Ground-state bootstrap of a triangle of quartic oscillators with a tail

On the whole of ℝ⁴, with ħ = 1, H = ½(p_x² + p_y² + p_z² + p_w²) + V and
  V = (x² + y² + z² + w²) + 0.5(x⁴ + y⁴ + z⁴ + w⁴) + 0.5[(x − z)⁴ + (y − z)⁴ + (z − w)⁴] + 0.25(x − y)⁴.
Bound the ground energy E₀ on both sides.

Bounds, including derived ones, are rounded outwards (lower ones down, upper ones up). Widths and growth factors come from the printed numbers, and keep two significant digits.

Expanded, V = 1.25x⁴ − x³y − 2x³z + 1.5x²y² + 3x²z² − xy³ − 2xz³ + 1.25y⁴ − 2y³z + 3y²z² − 2yz³ + 2z⁴ − 2z³w + 3z²w² − 2zw³ + w⁴ + x² + y² + z² + w². The ground state is invariant under (x, y, z, w) → (−x, −y, −z, −w) and (x, y) → (y, x). The partial derivatives of V are
  V_x = 5x³ − 3x²y − 6x²z + 3xy² + 6xz² − y³ − 2z³ + 2x
  V_y = −x³ + 3x²y − 3xy² + 5y³ − 6y²z + 6yz² − 2z³ + 2y
  V_z = −2x³ + 6x²z − 6xz² − 2y³ + 6y²z − 6yz² + 8z³ − 6z²w + 6zw² − 2w³ + 2z
  V_w = −2z³ + 6z²w − 6zw² + 4w³ + 2w
Stationarity, ⟨[H, O]⟩ = 0, gives
  O = xp_x: ⟨p_x²⟩ = 5⟨x⁴⟩ − 3⟨x³y⟩ − 6⟨x³z⟩ + 3⟨x²y²⟩ + 6⟨x²z²⟩ − ⟨xy³⟩ − 2⟨xz³⟩ + 2⟨x²⟩
  O = zp_z: ⟨p_z²⟩ = −2⟨x³z⟩ + 6⟨x²z²⟩ − 6⟨xz³⟩ − 2⟨y³z⟩ + 6⟨y²z²⟩ − 6⟨yz³⟩ + 8⟨z⁴⟩ − 6⟨z³w⟩ + 6⟨z²w²⟩ − 2⟨zw³⟩ + 2⟨z²⟩
  O = wp_w: ⟨p_w²⟩ = −2⟨z³w⟩ + 6⟨z²w²⟩ − 6⟨zw³⟩ + 4⟨w⁴⟩ + 2⟨w²⟩
  O = xp_z − zp_x: −2⟨x⁴⟩ + ⟨x³z⟩ + 3⟨x²yz⟩ − 2⟨xy³⟩ + 3⟨xy²z⟩ − 6⟨xyz²⟩ + 2⟨xz³⟩ − 6⟨xz²w⟩ + 6⟨xzw²⟩ − 2⟨xw³⟩ + ⟨y³z⟩ + 2⟨z⁴⟩ = 0
  O = xp_w − wp_x: −5⟨x³w⟩ + 3⟨x²yw⟩ + 6⟨x²zw⟩ − 3⟨xy²w⟩ − 2⟨xz³⟩ − 6⟨xzw²⟩ + 4⟨xw³⟩ + ⟨y³w⟩ + 2⟨z³w⟩ = 0
  O = yp_z − zp_y: −2⟨x³y⟩ + ⟨x³z⟩ + 3⟨x²yz⟩ + 3⟨xy²z⟩ − 6⟨xyz²⟩ − 2⟨y⁴⟩ + ⟨y³z⟩ + 2⟨yz³⟩ − 6⟨yz²w⟩ + 6⟨yzw²⟩ − 2⟨yw³⟩ + 2⟨z⁴⟩ = 0
So E₀ = ⟨ε⟩, with ε = 3.75x⁴ − 3x³y − 6x³z + 4.5x²y² + 9x²z² − 3xy³ − 6xz³ + 3.75y⁴ − 6y³z + 9y²z² − 6yz³ + 6z⁴ − 6z³w + 9z²w² − 6zw³ + 3w⁴ + 2x² + 2y² + 2z² + 2w².

Every state has ⟨O†O⟩ ≥ 0, and the ground state also has ⟨O†[H, O]⟩ ≥ 0, as O cannot lower its energy. For O = ∂_x + W, with a polynomial W, these are ⟨P⟩ ≥ 0 and ⟨N⟩ ≥ 0, where
  P = xV_x + W² − W_x, N = ½V_xx − 2WV_x + 0.5|∇W|², and likewise in the other variables.

From below:
  O = ∂_x + 2x − 0.2y − 0.2z: P₁ = 5x⁴ − 3x³y − 6x³z + 3x²y² + 6x²z² − xy³ − 2xz³ + 6x² − 0.8xy − 0.8xz + 0.04y² + 0.08yz + 0.04z² − 2
  O = ∂_y − 0.2x + 2y − 0.2z: P₂ = −x³y + 3x²y² − 3xy³ + 5y⁴ − 6y³z + 6y²z² − 2yz³ + 0.04x² − 0.8xy + 0.08xz + 6y² − 0.8yz + 0.04z² − 2
  O = ∂_z − 0.2x − 0.2y + 2.4z − 0.2w: P₃ = −2x³z + 6x²z² − 6xz³ − 2y³z + 6y²z² − 6yz³ + 8z⁴ − 6z³w + 6z²w² − 2zw³ + 0.04x² + 0.08xy − 0.96xz + 0.08xw + 0.04y² − 0.96yz + 0.08yw + 7.76z² − 0.96zw + 0.04w² − 2.4
  O = ∂_w − 0.2z + 1.9w: P₄ = −2z³w + 6z²w² − 6zw³ + 4w⁴ + 0.04z² − 0.76zw + 5.61w² − 1.9
  ε − 0.5P₁ − 0.5P₂ − 0.5P₃ − 0.5P₄ = 1.25x⁴ − x³y − 2x³z + 1.5x²y² + 3x²z² − xy³ − 2xz³ + 1.25y⁴ − 2y³z + 3y²z² − 2yz³ + 2z⁴ − 2z³w + 3z²w² − 2zw³ + w⁴ − 1.04x² + 0.76xy + 0.84xz − 0.04xw − 1.04y² + 0.84yz − 0.04yw − 1.94z² + 0.86zw − 0.825w² + 4.15
This is 3.57 plus a sum of squares, whose exact Gram matrix has size 11.
Hence E₀ ≥ 3.57.

From above:
  O = ∂_x + 2.9x − 0.2z: N₅ = −29x⁴ + 17.4x³y + 36.8x³z − 17.4x²y² − 1.2x²yz − 37.2x²z² + 5.8xy³ + 1.2xy²z + 14xz³ − 0.4y³z − 0.8z⁴ − 4.1x² − 3xy − 5.2xz + 1.5y² + 3z² + 5.225
  O = ∂_y + 2.9y − 0.2z: N₆ = 5.8x³y − 0.4x³z − 17.4x²y² + 1.2x²yz + 17.4xy³ − 1.2xy²z − 29y⁴ + 36.8y³z − 37.2y²z² + 14yz³ − 0.8z⁴ + 1.5x² − 3xy − 4.1y² − 5.2yz + 3z² + 5.225
  O = ∂_z − 0.2x − 0.2y + 3.5z − 0.2w: N₇ = −0.8x⁴ − 0.8x³y + 16.4x³z − 0.8x³w + 2.4x²yz − 44.4x²z² + 2.4x²zw − 0.8xy³ + 2.4xy²z − 4.8xyz² + 45.2xz³ − 4.8xz²w + 2.4xzw² − 0.8xw³ − 0.8y⁴ + 16.4y³z − 0.8y³w − 44.4y²z² + 2.4y²zw + 45.2yz³ − 4.8yz²w + 2.4yzw² − 0.8yw³ − 56z⁴ + 45.2z³w − 44.4z²w² + 16.4zw³ − 0.8w⁴ + 3x² − 5.2xz + 3y² − 5.2yz − 2z² − 5.2zw + 3w² + 7.185
  O = ∂_w − 0.2z + 2.7w: N₈ = −0.8z⁴ + 13.2z³w − 34.8z²w² + 34zw³ − 21.6w⁴ + 3z² − 5.2zw − 4.8w² + 4.665
  −ε − 0.19N₅ − 0.19N₆ − 0.16N₇ − 0.21N₈ = 1.888x⁴ − 1.28x³y − 3.54x³z + 0.128x³w + 2.112x²y² − 0.384x²yz + 5.172x²z² − 0.384x²zw − 1.28xy³ − 0.384xy²z + 0.768xyz² − 3.892xz³ + 0.768xz²w − 0.384xzw² + 0.128xw³ + 1.888y⁴ − 3.54y³z + 0.128y³w + 5.172y²z² − 0.384y²zw − 3.892yz³ + 0.768yz²w − 0.384yzw² + 0.128yw³ + 3.432z⁴ − 4.004z³w + 5.412z²w² − 3.764zw³ + 1.664w⁴ − 1.986x² + 1.14xy + 1.82xz − 1.986y² + 1.82yz − 3.45z² + 1.924zw − 1.472w² − 4.11475
This is −5.27 plus a sum of squares, whose exact Gram matrix has size 11.
Hence E₀ ≤ 5.27.

Give weight 1 to x, y, z and w and weight 2 to each momentum. Both conditions, for all O up to a total weight, and stationarity, for products of two such O, form a semidefinite program in the moments. Its least and greatest ⟨H⟩ bound E₀, and its duals are checked exactly. The width between the bounds is relative to the zero-point energy, E₀ − min V ≈ 4.20.

constraints | free moments | lower | upper | width | seconds
⟨V⟩ with position moments only | 29 | 0 | none | — | 0.03
weight 2, without ⟨O†[H, O]⟩ ≥ 0 | 26 | 3.67 | none | — | 0.04
weight 2 (19 operators) | 26 | 3.67 | 5.00 | 0.32 | 0.07
weight 3 (55 operators) | 88 | 4.1998 | 4.245 | 0.011 | 0.8
weight 4 (140 operators) | 228 | 4.202543 | 4.20292 | 9.0×10⁻⁵ | 18

Trial states give E₀ ≤ 4.32 (Hartree product) and E₀ ≤ 4.202554 (15 oscillator states a variable). The bootstrap's upper bound passes the first at weight 3.

With constraints left out at weight 3, each bound's distance from the opposite end of the best interval, [4.202543, 4.202554], grows by the factor in brackets:

restriction | lower | upper
momenta appear in no product | 4.192 (×3.8) | 4.91 (×17)
no O above weight 2 mixes variables | 4.09 (×41) | 4.40 (×4.7)
⟨O†O⟩ only to weight 2 | 3.67 (×190) | 5.00 (×19)
no O of weight 3 acts on x or y | 3.94 (×95) | 4.65 (×11)
no O of weight 3 acts on w | 4.09 (×41) | 4.44 (×5.6)

The same constraints bound other means. The further columns are uncertified.

mean of | certified at weight 3 | a loose optimum at weight 2, without ⟨O†[H, O]⟩ ≥ 0 | Hartree product state
x² | [0.2098, 0.2139] | 0.2452 | 0.20
z² | [0.1826, 0.1868] | 0.21 | 0.16
w² | [0.2241, 0.2291] | 0.27 | 0.22
xy | [0.0243, 0.0284] | 0.024 | 0 within 10⁻⁴
zw | [0.0304, 0.0343] | 0.024 | 0 within 10⁻⁴
yw | [0.0073, 0.0102] | 0.0054 | 0 within 10⁻⁴
x⁴ | [0.1288, 0.1339] | 0.07312 | 0.11
p_x² | [1.224, 1.241] | 1.04 | 1.27

The loose optimum has ⟨x⁴⟩/⟨x²⟩² = 1.22, while the true ratio is in [2.81, 3.05]. The variance of w is at least 0.224, so the dipole sum rule makes its polarizability at least 4 × 0.224² ≥ 0.200. The harmonic approximation min V + ½Σω, with min V ≈ 0 and ω ≈ 1.41, 1.41, 1.41, 1.41, gives 2.82, which is provably too low.